Is there a bond in the 7iπ state of LiHe⁴⁺?

An electron in ℝ³ has H = −½Δ − 3/r_A − 2/r_B in atomic units, with A and B fixed R apart. In ξ = (r_A+r_B)/R and η = (r_B−r_A)/R, the level that becomes 7i in the united atom, 7iπ, has axial angular momentum m = 1, no node in ξ and 5 nodes in η. With its energy E(R), does W = E + 6/R have a well, or dip under its limit at infinite R?

Bounds are rounded outwards (lower ones down, upper ones up), with distances after "good to" rounded up. The percentage and the limit on t come from the printed numbers, and are rounded down.

The levels 2pπ, 3dπ, … differ only in η nodes and never cross. At large R the first 5 go to A's n = 2 to 4 and B's n = 2 to 3, so 7iπ ends at −9/50 on A, with n = 5 and parabolic numbers n₁ = 0, n₂ = 3. There W ≈ −9/50 + 4/R − 15/R² − 250/(3R³) (uncertified), which repels at long range through the charges 2 and 2 of the fragments.

With E = −2p²/R², 2r_Ar_B(H−E) is the sum of X = −∂(ξ²−1)∂ + 1/(ξ²−1) + p²(ξ²−1) − 5Rξ on ξ > 1 and Y = −∂(1−η²)∂ + 1/(1−η²) + p²(1−η²) − Rη on |η| < 1. X's lowest eigenvalue α and Y's sixth β grow with p and cancel at the level, so 7iπ lies above a trial energy exactly when α + β > 0 there. On Laguerre and Legendre series, X and Y are diagonal plus a sum of squares. Dropping the squares beyond a cut gives exact floors under α and β, and zeroing the coefficients beyond it gives ceilings. At R = 27, cuts at N Laguerre and L Legendre terms give:
N | L | W ≥ | W ≤ | above −9/50?
2 | 7 | −0.384 | −0.032 | undecided
2 | 9 | −0.167 | −0.053 | yes
2 | 11 | −0.080 | −0.061 | yes
3 | 13 | −0.066 | −0.063 | yes
3 | 15 | −0.065 | −0.064 | yes

By the virial theorem the product RE falls as R grows, with slope −⟨−½Δ⟩. So a floor under E at R keeps W ≥ −9/50 inwards as far as (RE + 6)/(−9/50). From R = 150:
E(150) ≥ −0.195, so RW ≥ 150×(−0.195) + 6 = −23.25, good to 130.
E(130) ≥ −0.197, so RW ≥ 130×(−0.197) + 6 = −19.61, good to 109.
E(109) ≥ −0.2, so RW ≥ 109×(−0.2) + 6 = −15.8, good to 88.
E(88) ≥ −0.205, so RW ≥ 88×(−0.205) + 6 = −12.04, good to 67.
E(67) ≥ −0.214, so RW ≥ 67×(−0.214) + 6 = −8.338, good to 47.
E(47) ≥ −0.231, so RW ≥ 47×(−0.231) + 6 = −4.857, good to 27.
E(27) ≥ −0.287, so RW ≥ 27×(−0.287) + 6 = −1.749, good to 10.
E(10) ≥ −0.304, so RW ≥ 10×(−0.304) + 6 = 2.96, which isn't negative.
These 8 steps (0.1 s) prove W ≥ −9/50 for all R ≤ 150. They exclude neither a well above −9/50 nor one beyond 150. The 4/R alone would allow steps of 4/(9/50) ≈ 22.2; the first is 20, and the shortest but the last 17.

At R = 27, E ≤ −0.2862 lies at least 0.106 under −9/50, which is at least 47.7% of the repulsion 6/27. Multiplying both charges by t and dividing R by t multiplies E by t² and the repulsion by t³, so 7iπ would dip under its limit for t < 0.477.